Two qubits with ZZ coupling, and one mode with transverse coupling

With Pauli matrices X, Y, Z and an untruncated oscillator a, in units of a's quantum,
H = 0.25Z₁ + 0.5Z₂ + 0.5Z₁Z₂ + a†a + 0.5(X₁ + X₂)(a + a†).
Bound the ground energy E from below, by sums of squares and by constraints on the ground state's moments.

Bounds are rounded outwards (lower ones down, upper ones up). Gaps and percentages come from the printed numbers, unless stated otherwise.

H is real and commutes with Z₁Z₂(−1)^(a†a). A Ritz state with up to 12 quanta gives E ≤ −1.25267665, which is S ≈ 0.503 below the uncoupled level at −0.750. Dropping the square A†A with A = 0.5(X₁ + X₂) + a leaves −0.5 + 0.25Z₁ + 0.5Z₂ − 0.5(X₁X₂ − Z₁Z₂), so E ≥ −1.5591, a gap of 0.61 S.

Any other squares A†A may be dropped too, if what remains acts on the qubits alone. Letting A combine a, a† and qubit operators of the same symmetry gives −1.3157, closing 79% of that gap. Further terms in A, the best pair first, with the runners-up in brackets:
Z₁Z₂a and Z₁Z₂a†: −1.2713, 94% closed (in their place, the pair with Y₁Y₂a would reach about −1.2729 and that with Z₁a −1.2867).
Z₁a and Z₁a†: −1.2667, 95% closed (in their place, the pair with Z₂a would reach about −1.2667 and that with X₁X₂a −1.2676).
X₁X₂a and X₁X₂a†: −1.2601, 98% closed (in their place, the pair with iY₁X₂a would reach about −1.2601 and that with Z₂a −1.2646).

Pruned and rounded, such a certificate is H = R + Σ Qᵢⱼvᵢ†vⱼ, with Q positive semidefinite and given by its lower triangle:
v = (X₂, iY₂, iY₁Z₂, iZ₁Y₂, a, a†, Z₁Z₂a, Z₁Z₂a†),
Q = [0.327; −0.135, 0.061; −0.174, 0.04, 0.328; −0.068, 0.01, 0.174, 0.096; 0.11, −0.049, −0.033, −0.008, 0.041; 0.11, −0.049, −0.033, −0.008, 0.04, 0.041; −0.069, −0.032, 0.491, 0.282, 0.027, 0.027, 0.899; −0.069, 0.032, 0.009, −0.002, −0.027, −0.027, −0.04, 0.019].
Expanding reproduces H's terms with oscillators, here up to adjoints:
X₁a: 0.491 + 0.009 = 0.5
X₂a: 0.11 + 0.11 + 0.282 − 0.002 = 0.5
a†a: 0.041 + 0.041 + 0.899 + 0.019 = 1
iY₂a: 0.049 − 0.049 = 0
iY₁Z₂a: 0.033 − 0.033 = 0
Z₁X₂a: −0.032 + 0.032 = 0
iZ₁Y₂a: 0.069 − 0.069 + 0.008 − 0.008 = 0
a²: 0.04 − 0.04 = 0
Z₁Z₂a²: −0.027 + 0.027 = 0
Z₁Z₂a†a: 2·0.027 − 2·0.027 = 0
What remains is R = −0.872 + 0.23(Z₁ + Z₂) − 0.348(X₁X₂ − Y₁Y₂) + 0.418Z₁Z₂, whose lowest eigenvalue gives E ≥ −1.29. This short version closes 88% of the first gap.

Allowing every A that is linear in the oscillator is the same as minimizing ⟨H⟩ over moments of degree 2 with all ⟨A†A⟩ ≥ 0, and gives −1.2601. An eigenstate also has ⟨[H, O]⟩ = 0, which that optimum violates. Of the most violated cases, these four gain most, with shares from unrounded bounds:
[H, X₁Z₂a] = −0.5Z₂ − 0.5iX₁Y₂ + iY₁a − X₁Z₂a + 0.5iY₁Z₂a − i(X₁Y₂a² + X₁Y₂a†a) has the mean −0.13. Imposed alone, it closes 61% of what is left.
[H, Z₁X₂a] = −0.5Z₁ − 0.5iY₁X₂ + iY₂a − Z₁X₂a + iZ₁Y₂a − i(Y₁X₂a² + Y₁X₂a†a) has the mean 0.11. Imposed alone, it closes 50% of what is left.
[H, X₁a] = −0.5 − 0.5X₁X₂ − X₁a + 0.5iY₁a + iY₁Z₂a has the mean 0.067. Imposed alone, it closes 49% of what is left.
[H, X₁X₂a²] = −X₁a − X₂a − 2X₁X₂a² + iX₁Y₂a² + 0.5iY₁X₂a² has the mean 0.14. Imposed alone, it closes 29% of what is left.
A ground state has ⟨O†[H, O]⟩ ≥ 0 as well, since O cannot lower its energy. One case limits the fourth moment:
O = a²: ⟨X₁a†²a + X₂a†²a + 2a†²a²⟩ ≤ 0.

In the table O runs over the products whose commutator fits the degree, and ⟨Oᵢ†[H, Oⱼ]⟩ is a positive matrix.
constraints | moments | lower bound | gap/S | time
degree 2: squares | 27 | −1.2601 | 0.015 | 10 ms
and [H, O] | 27 | −1.252737 | 1.2e-4 | 10 ms
and O†[H, O] | 27 | −1.252710 | 6.6e-5 | 30 ms
degree 4: squares alone | 65 | −1.2601 | 0.015 | 30 ms
and O†[H, O] for O = a² | 65 | −1.252726 | 9.8e-5 | 20 ms
and [H, O] | 65 | −1.2526782 | 3.1e-6 | 20 ms
and O†[H, O] | 65 | −1.25267685* | 4.0e-7 | 90 ms
*Proved, but the solver was too inaccurate to tell whether these constraints give more.
Squares of degree 4 alone gain nothing, as their quartic terms cannot cancel. The solver's residuals are bounded with the ground state's ‖aᵏψ‖ ≤ 1, which follows from taking those powers for O. Maximizing ⟨H⟩ under the last row's constraints gives E ≤ −1.2526765 with no trial state.

With ⟨H⟩ held below the Ritz bound, the sixth row encloses these moments of the equal mixture of ground states:
moment | first row's optimum (uncertified) | proved
⟨Z₁⟩ | 0.166 | [0.2331, 0.2333]
⟨Z₂⟩ | −0.412 | [−0.5072, −0.5071]
⟨Z₁Z₂⟩ | −0.446 | [−0.4344, −0.4342]
⟨X₁a⟩ | −0.833 | [−0.7826, −0.7824]
⟨X₂a⟩ | −0.755 | [−0.7036, −0.7034]
⟨a²⟩ | 0.794 | [0.7429, 0.7431]
⟨a†a⟩ | 0.716 | [0.6456, 0.6458]